A copper complex with 11 nuclei, in a field

An electron spin 1/2 has H = 400 Sᶻ + Σ A S·I (model values, MHz) with 1 × ⁶³Cu (I = 3/2, A = 60), 4 × ¹H (I = 1/2, A = 40), 4 × ¹⁴N (I = 1, A = 4) and 2 × ¹⁴N (I = 1, A = −2). Bound the lowest energy E at M = Sᶻ + Σ Iᶻ = −4, 0 and 5.

Bounds are rounded outwards (lower ones down, upper ones up), and the pieces' minima and the coefficients in Hψ/ψ are rounded down. Gains and percentages come from the printed bounds.

A star of bonds has no sign problem, so by Perron–Frobenius each group's total spin K is maximal in the lowest state, K = (3/2, 2, 4, 2). Give each a piece A S·K + βSᶻ − μm, with m = Sᶻ + Kᶻ. These sum to H − μM if Σβ = 400 + 3μ, and then E ≥ μM + the sum of their minima. Their lower Breit–Rabi levels are −A/4 − μm − ½√(A²(K+½)² + 2Aβm + β²), or AK/2 ± β/2 − μm in the stretched states m = ±(K+½). With μ = 0, β = (224, 159, 17, 0) gives E ≥ −166.209 − 126.578 − 17.500 − 2.000 = −312.287 at every M.

Barta's bound is E ≥ min Hψ/ψ for any ψ > 0, with the off-diagonal elements made negative. View a group as 2K qubits with n up, and take ψ = Π zⁿ. To the diagonal energy, flip-flops add −Σ|A|z(2K − n)/2 with the electron up, and −Σ|A|n/(2z) with it down.

M = −4. The basis state Sᶻ = −1/2, Kᶻ = (3/2, 1, −4, −2) gives E ≤ −(400 + 60×3/2 + 40×1 − 4×4 + 2×2)/2 = −259. With μ = −15.5 the minima are:
  A = 60, β = 174.5, at m = 1: −15 + 15.5 − ½√(120² + 20940 + 174.5²) ≥ −127.749
  A = 40, β = 195, at m = 1/2: −10 + 7.75 − ½√(100² + 7800 + 195²) ≥ −120.387
  A = 4, β = 3, at m = −9/2 (stretched): 8 − 1.5 − 69.75 ≥ −63.250
  A = −2, β = −19, at m = −5/2 (stretched): −2 + 9.5 − 38.75 ≥ −31.250
So E ≥ −127.749 − 120.387 − 63.250 − 31.250 + 62 = −280.636. With z = (2.7, 2.3, 0.075, 1), Hψ/ψ is at least:
  electron up, Σn = 5: −323.2 + 111n₁ + 66n₂ + 2.15n₃, least at (0, 0, 1, 4): −321.05
  electron down, Σn = 6: −109 − 41.112n₁ − 28.696n₂ − 28.667n₃, least at (3, 3, 0, 0): −318.424
So E ≥ −321.05 by Barta. Diagonalizing 116 states certifies [−270.7192, −270.7191], with ⟨Kᶻ⟩ ≈ (1.36, 1.11, −4.00, −2.00).

M = 0. The basis state Sᶻ = −1/2, Kᶻ = (3/2, 2, −1, −2) gives E ≤ −(400 + 60×3/2 + 40×2 − 4×1 + 2×2)/2 = −285. With μ = −2 the minima are:
  A = 60, β = 205.7, at m = 1: −15 + 2 − ½√(120² + 24684 + 205.7²) ≥ −155.651
  A = 40, β = 144.8, at m = 3/2: −10 + 3 − ½√(100² + 17376 + 144.8²) ≥ −116.936
  A = 4, β = 48.2, at m = −1/2: −1 − 1 − ½√(18² − 192.8 + 48.2²) ≥ −26.772
  A = −2, β = −4.7, at m = −3/2: 0.5 − 3 − ½√(5² − 28.2 + 4.7²) ≥ −4.674
So E ≥ −155.651 − 116.936 − 26.772 − 4.674 = −304.033. With z = (2.65, 2.65, 2.65, 1), Hψ/ψ is at least:
  electron up, Σn = 9: −387.9 + 109.5n₁ + 73n₂ + 7.3n₃, least at (0, 0, 5, 4): −351.4
  electron down, Σn = 10: −109 − 41.321n₁ − 27.548n₂ − 2.755n₃, least at (3, 4, 3, 0): −351.42
So E ≥ −351.42 by Barta. Diagonalizing 190 states certifies [−292.9887, −292.9886], with ⟨Kᶻ⟩ ≈ (1.49, 1.99, −1.00, −2.00).

M = 5. The basis state Sᶻ = −1/2, Kᶻ = (3/2, 2, 4, −2) gives E ≤ −(400 + 60×3/2 + 40×2 + 4×4 + 2×2)/2 = −295. With μ = 0 the minima are:
  A = 60, β = 224, at m = 1: −15 − ½√(120² + 26880 + 224²) ≥ −166.209
  A = 40, β = 159, at m = 3/2: −10 − ½√(100² + 19080 + 159²) ≥ −126.578
  A = 4, β = 17, at m = 7/2: −1 − ½√(18² + 476 + 17²) ≥ −17.500
  A = −2, β = 0, at m = −5/2 (stretched): −2 + 0 ≥ −2.000
So E ≥ −166.209 − 126.578 − 17.500 − 2.000 = −312.287. With z = (3.4, 4.8, 57, 1), Hψ/ψ is at least:
  electron up, Σn = 14: −1497 + 132n₁ + 116n₂ + 116n₃, least at (0, 4, 6, 4): −337
  electron down, Σn = 15: −109 − 38.824n₁ − 24.167n₂ − 2.036n₃, least at (3, 4, 8, 0): −338.428
So E ≥ −338.428 by Barta. Diagonalizing 84 states certifies [−302.5838, −302.5837], with ⟨Kᶻ⟩ ≈ (1.49, 2.00, 4.00, −2.00).

Each bound's distance from the upper end of E's enclosure, relative to that end's gain below the basis state. The last two bounds optimize a log ψ that is quadratic in the n's:
M | gain | pieces | Barta | quadratic, lower | quadratic, upper
−4 | 11.7191 | 85% | 429% | −271.67 (8.1%) | −270.7170 (0.018%)
0 | 7.9886 | 138% | 731% | −294.17 (15%) | −292.9882 (<0.01%)
5 | 7.5837 | 128% | 473% | −302.5921 (0.11%) | −302.5836 (<0.01%)